Delsarte–Yudin bounds for 9 particles on the sphere S³ with the flat-topped repulsion exp(−(r/1.2)⁸)

N = 9 classical particles lie on the unit sphere in ℝ⁴, and r is the chord between two. The energy E sums exp(−(r/1.2)⁸) over all 36 pairs, and E₀ is its minimum. Particles may coincide.

Bounds are rounded outwards (lower ones down, upper ones up). Gaps and the slack on the trial come from the printed bounds.

Write exp(−(r/1.2)⁸) as f(t), with t = x·y = 1 − r²/2. The zonal polynomials of S³ are P₁ = t, P₂ = (4t² − 1)/3, P₃ = 2t³ − t, P₄ = (16t⁴ − 12t² + 1)/5, P₅ = (16t⁵ − 16t³ + 3t)/3, … By the addition theorem, each structure factor S_k = 1 + (2/9) Σ_pairs P_k(t) is a sum of squares. For h = Σ c_k P_k,
E = 40.5 c₀ − 4.5 h(1) + Σ_pairs (f − h) + 4.5 Σ_(k≥1) c_k S_k,
so E₀ ≥ 40.5 c₀ − 4.5 h(1) if h ≤ f and c₁, c₂, … ≥ 0. Numerically f = 0.288 + 0.667 P₁ + 0.461 P₂ − 0.140 P₃ − 0.397 P₄ − 0.116 P₅ + 0.195 P₆ + … The negative P₃ term rules out h = f.

Linear programs find h, and interval arithmetic proves h ≤ f. The dual optimum (uncertified) gives a particle w partners at each contact point t, and its first negative S_k shows the least degree worth trying next.
degree | t (w) with w ≥ 0.01 | f(t) | lower bound | next S_k ≤ −0.002 (k ≤ 20) | seconds
1 | −0.125 (8) | 0.003 | 0.09 | S₂ = −1.5 | 0.06
2 | −1 (1.2), 0.036 (6.8) | <10⁻¹², 0.04 | 1.218 | S₃ = −0.48 | 0.03
3 | −1 (1.1), 0 (6.8), 1 (0.13) | <10⁻¹², 0.024, 1 | 1.297 | – | 0.05

The best of 300 descents puts the particles on 8 sites, to within r = 0.02: 1 site holding 2 and 7 sites holding 1. Pairs of sites lie at t = −1 (×1), −0.999 (×3), −0.026 (×6), 0.001 (×12), 0.026 (×6). Its S_k start 0.079, 0.11, 0.15, 3.7, 0.089, 1.4. Its verified energy gives 1.297 ≤ E₀ ≤ 1.699. Relative to the upper bound, the gap is 95% at degree 1, 28% at 2 and 24% at 3.

A short certificate is exactly
h = 0.1429 + 0.43 P₁ + 0.357 P₂ + 0.07 P₃,
with h ≤ f proved on 15 subintervals. It has h(1) = 0.9999 against f(1) = 1, so E₀ ≥ 1.287. Its slack on the trial is 0.412. From unrounded values, the S_k supply 92.7% of that, including S₁ (37.3%), S₂ (44.0%) and S₃ (11.4%). The table shares out the rest, assigning the trial's pairs to the nearest local minimum of f − h.
t | P₁, P₂, P₃ | f | h | pairs | share of slack
−1 | −1, 1, −1 | <10⁻¹² | −0.0001 | 5 | 0.3%
−9×10⁻⁵ | −9×10⁻⁵, −0.333, 9×10⁻⁵ | 0.0242 | 0.0239 | 30 | 7.0%
1 | 1, 1, 1 | 1.0000 | 0.9999 | 1 | under 0.1%

The same h gives E₀ ≥ 0.07145N² − 0.49995N for every N.
N | lower | trial's sites × occupancy | upper
7 | 0.001 | 7×1 | 0.358
8 | 0.57320 | 8×1 | 0.58099
9 | 1.287 | 1×2 + 7×1 | 1.699
10 | 2.145 | 2×2 + 6×1 | 2.833
11 | 3.146 | 3×2 + 5×1 | 3.984

Must particles come close? If all pairs have r ≥ r₀, h ≤ f is only needed there, and degree 20 gives E ≥ 1.393 for r₀ = 0.4, E ≥ 1.458 for r₀ = 0.5 and E ≥ 1.547 for r₀ = 0.6. The upper bound isn't exceeded, so this decides nothing.